A two-dimensional acceptor with heavy–light hole mixing

In effective atomic units H = ½p² + 0.25[(p_x² − p_y²)σ_x + 2p_xp_yσ_y] − ½σ_z − 1/r, with Pauli matrices σ for the two hole subbands. Enclose E, the lowest level with F_z = L_z + σ_z = 0, in the 2D continuum.

Bounds are rounded outwards (lower ones down, upper ones up), and each ε up to which W ≥ 0 is proved is rounded down. Gaps and percentages come from the printed numbers.

The bands' inverse masses are 0.5 and 1.5. At p = 0 the states σ_z = 1, −1 have energies −0.5 and 0.5, so the lowest edge is E₀ = −0.5. The kinetic energy is ½p·Gp for a 4×4 matrix G, whose symmetric choice has eigenvalues 0, 1 (×2) and 2. The momenta commute, so ½iε_abσ_z can be added to G_ab for free, which makes them 0.5 (×3) and 2.5.

The kinetic energy is at least 0.25p², and the sector's lowest Coulomb level has n = 3/2, so E ≥ −1/(2·0.5·1.5²) − 0.5 ≥ −0.9445. From above, the trial function r e^(−λr) with n, m, spin = 3/2, −1, ↑ has ⟨H⟩ = 0.5λ² − (2/3)λ − 0.5, and λ = 0.67 gives E ≤ −0.7222.

To prove E ≥ ε, show that H − ε has no negative eigenvalue. For a share t of the kinetic energy, write H − ε = [t(p² + λ²)/2 − 1/r] + W. The bracket is diagonal in the Sturmians, which are Coulomb functions with the common exponent λ and ⟨1/r⟩ = 1. Its entries are tλn − 1, with n = radial nodes + |m| + ½, so only the first few are negative. W is a sum of squares ‖Xψ‖². Projecting each Xψ on a few Sturmians can only lower it, and leaves a finite matrix (Bazley–Fox).

Take t = 0.49, λ = 1.4 and ε = −0.9803, so that W = ½p·(G − 0.49)p + diag(0.0001, 1.0001). Drop the last term, which is positive. Let c₁ to c₈ be ψ's coefficients on (n, m, spin) = (3/2, 1, ↓), (3/2, −1, ↑), (5/2, 1, ↓), (5/2, −1, ↑), (7/2, 1, ↓), (7/2, −1, ↑), (9/2, 1, ↓), (9/2, −1, ↑). The bracket is nonnegative on all others, and on these it gives
  0.029c₁² + 0.029c₂² + 0.715c₃² + 0.715c₄² + 1.401c₅² + 1.401c₆² + 2.087c₇² + 2.087c₈².
Projected on n ≤ 7/2, the term in p·(G − t)p adds
  0.5352(c₁ + 0.9810c₂ + 0.5758c₃ + 0.5664c₄ − 0.003738c₅ − 0.002068c₇)²
  + 0.02011(c₂ + 0.03944c₃ + 0.5372c₄ + 0.09760c₅ − 0.09949c₆ + 0.05400c₇ − 0.05504c₈)²
  + 0.7121(c₃ + 0.9831c₄ + 0.7024c₅ + 0.6952c₆ − 0.003652c₇ + 6.129e-5 c₈)²
  + 0.02393(c₄ + (12√2/121)c₅ + 0.5645c₆ + 0.1086c₇ − 0.1104c₈)²
  + 0.8861(c₅ + 0.9882c₆ + (√15/5)c₇ + 0.7654c₈)²
  + 0.02088(c₆ + (√15/5)c₈)²
  + 0.3535(c₇ + (100/101)c₈)²
  + 0.006965(c₈)².
The sum has the diagonal 0.564, 0.564, 1.60, 1.60, 2.64, 2.64, 2.97, 2.97. Eliminating c₈ down to c₁ gives the pivots 2.97, 2.71, 2.40, 1.99, 1.46, 1.09, 0.479, 0.075. With no negative pivots, E ≥ −0.9803.

Now every square is projected on n ≤ N + 1. The upper bound is Rayleigh–Ritz's on n ≤ N, with its own λ, and both are checked in interval arithmetic.
N | functions | λ | t | lower | upper | gap/binding | seconds, given λ
3/2 | 2 | 1 | 0.498 | −0.7642 | −0.738 | 0.10 | 0.08
5/2 | 4 | 1 | 0.498 | −0.76222 | −0.7581 | 0.016 | 0.08
7/2 | 6 | 1 | 0.499 | −0.761696 | −0.76120 | 0.0019 | 0.09
11/2 | 10 | 1 | 0.499 | −0.7616541 | −0.7616428 | 4.3e-5 | 0.09
15/2 | 14 | 1 | 0.499 | −0.7616513 | −0.76164969 | 6.2e-6 | 0.09
21/2 | 20 | 1 | 0.499 | −0.76165028 | −0.76164980 | 1.8e-6 | 0.08
29/2 | 28 | 1 | 0.499 | −0.76164996 | −0.76164980 | 6.1e-7 | 0.09
The binding energy obeys 0.26164980 ≤ E₀ − E ≤ 0.26164996, and relative gaps use its lower end. The earlier lower bounds fall short of the best upper one by 70% (heaviest mass) and 84% (the worked projection).

At N = 11/2 and λ = 1, a small t leaves more Sturmians with tλn < 1, and a large t makes W ≥ 0 fail sooner:
t | 1/(tλ) | W ≥ 0 is proved up to ε = | lower
0.05 | 20.0 | −0.5250 | none found
0.1 | 10.0 | −0.5500 | none found
0.3 | 3.33 | −0.6500 | −0.7627
0.49 | 2.04 | −0.7450 | −0.761688
0.499 | 2.00 | −0.7495 | −0.7616541

The best Ritz function's moments (uncertified), with the first trial's in brackets, are ⟨1/r⟩ ≈ 0.606 (0.447), ⟨r⟩ ≈ 2.34 (2.99), ⟨p²⟩ ≈ 0.856 (0.449) and ⟨σ_z⟩ ≈ 0.917 (1.00).

Other levels, bounded the same way:
sector | level | lower | upper | level − E ≥ | ≤
F_z = 1 | 1 | −2.96637 | −2.96604 | −2.20473 | −2.20439
F_z = 2 | 1 | −0.74597 | −0.74596 | 0.01567 | 0.01569
F_z = −1 | 1 | −2.11546 | −2.11499 | −1.35382 | −1.35334

Varying the coefficient of −σ_z:
coefficient of −σ_z | E₀ | binding at least | at most
0 | 0 | 0.44444 | 0.44445
0.25 | −0.25 | 0.30003 | 0.30005
0.5 | −0.5 | 0.26164 | 0.26165
1 | −1 | 0.24109 | 0.24110
2 | −2 | 0.23138 | 0.23139